Hydrogen in a hard sphere with an axial octupole

In atomic units and without spin, H = ½p² − 1/r + 0.3(2z³ − 3x²z − 3y²z) in the continuum ball r < 2, with ψ = 0 at its wall. Enclose E, the lowest level with L_z = 0. Levels are counted within that sector.

Bounds are rounded outwards (lower ones and floors down, upper ones up). Gaps come from the printed numbers.

Split off U = 0.3(2z³ − 3x²z − 3y²z), which is at least −4.8 in the ball. The rest separates, and local energies bound its first levels:
level | orbital | at least | with U = −4.8
1 | 1s | −0.126 | −4.926
2 | 2p | 1.576 | −3.224
3 | 3d | 3.327 | −1.473
4 | 2s | 3.327 | −1.473
5 | 4f | 5.342 | 0.542
6 | 3p | 6.269 | 1.469
7 | 5g | 7.646 | 2.846

Try f = (2 − r)Y(0, 0), where Y(ℓ, m) are normalized spherical harmonics with Condon–Shortley signs.
  (2z³ − 3x²z − 3y²z)Y(0, 0) = r³[(2√7/7)Y(3, 0)], and ⟨r³⟩ = 10/7.
With ⟨½p²⟩ = 5/4 and ⟨1/r⟩ = 5/4, E ≤ 1.25 − 1.25 ≤ 0.000, and the variance is 0.8245. Temple's bound E ≥ ⟨H⟩ − variance/(ρ − ⟨H⟩) needs a floor ρ under level 2 but above ⟨H⟩, and −3.224 is too low.

To raise it, replace U by sU − 4.8(1 − s), so that every level rises with s. A floor ρ for one level then stays valid at larger s. There, each negative root of (H − ρ)v = μ(H − ρ)²v in a basis gives a floor ρ + 1/μ for one of the levels below (Lehmann). With 105 polynomials, and each s chosen beforehand from their Ritz values:
s | floor used | new floors, from level 1 | seconds, given the matrices
0.25 | 2.846 for level 7 | −3.727, −2.033, −0.285, −0.272, 1.745, 2.658 | 0.004
0.4 | 2.658 for level 6 | −3.009, −1.326, 0.416, 0.449, 2.471 | 0.004
0.8 | 2.471 for level 5 | −1.099, 0.528, 2.248, 2.374 | 0.004
1 | 2.248 for level 3 | −0.147, 1.438 | 0.004
With ρ = 1.438 as the floor for level 2, the single function f gives E ≥ 0.0000 − 0.8245/1.438 ≥ −0.58. Four orthogonal functions, each normalized, do better:
function | row of H | row of H² | coefficient
(2 − r)Y(0, 0) | 0, 0.6614, 0.4466, 0 | 0.8245, 3.5711, 3.2241, 1.7142 | 100
(2 − r)(r − 1)Y(0, 0) | 0.6614, 3.5000, 0.5908, 0.2838 | 3.5711, 20.5547, 7.7917, 9.1476 | −15
r³(2 − r)Y(3, 0) | 0.4466, 0.5908, 6.1875, 2.9924 | 3.2241, 7.7917, 64.2505, 128.8839 | −6
r³(2 − r)(r − 3/2)Y(3, 0) | 0, 0.2838, 2.9924, 15.9792 | 1.7142, 9.1476, 128.8839, 515.0141 | 1
That mixture has ⟨H⟩ ≈ −1431.9696/10262 ≈ −0.1395, ⟨H²⟩ ≈ 1039.9308/10262 ≈ 0.1013 and variance 0.0818, so −0.192 ≤ E ≤ −0.139.

Lehmann's lower bound is Temple's for the best mixture. Here it and Ritz's upper bound use polynomials in r, x, y and z that vanish at the wall, and Δ ≈ 1.59 is the distance to level 2.
degree | functions | Lehmann from 1.438 | Ritz | gap/Δ | seconds, given the matrices
1 | 1 | −0.58 | 0.01 | 0.37 | 0.004
2 | 3 | −0.24 | −0.12 | 0.075 | 0.005
3 | 6 | −0.196 | −0.124 | 0.045 | 0.005
4 | 10 | −0.173 | −0.143 | 0.019 | 0.004
5 | 15 | −0.1476 | −0.1464 | 7.5e-4 | 0.005
7 | 28 | −0.14704 | −0.14657 | 3.0e-4 | 0.006
9 | 45 | −0.1466006 | −0.1465957 | 3.1e-6 | 0.006
11 | 66 | −0.14659617 | −0.14659605 | 7.5e-8 | 0.008
The first floor, −3.224, is below E itself.

The best function has ⟨2z³ − 3x²z − 3y²z⟩ ≈ −0.149 (f has 0), and its largest weights are 0.9959 on Y(0, 0), 0.0040 on Y(3, 0), 5.2e-5 on Y(2, 0), 1.2e-5 on Y(4, 0) and 9.0e-6 on Y(6, 0) (uncertified).

Scaling the applied field:
factor | steps in s | level 2's floor before | after | lower | upper
0.1 | 1 | 1.096 | 1.574 | −0.12522 | −0.12520
0.3 | 1 | 0.136 | 1.563 | −0.12689 | −0.12688
0.7 | 2 | −1.784 | 1.509 | −0.13541 | −0.13540
1 | 4 | −3.224 | 1.438 | −0.14660 | −0.14659
1.3 | 5 | −4.664 | 1.341 | −0.16238 | −0.16237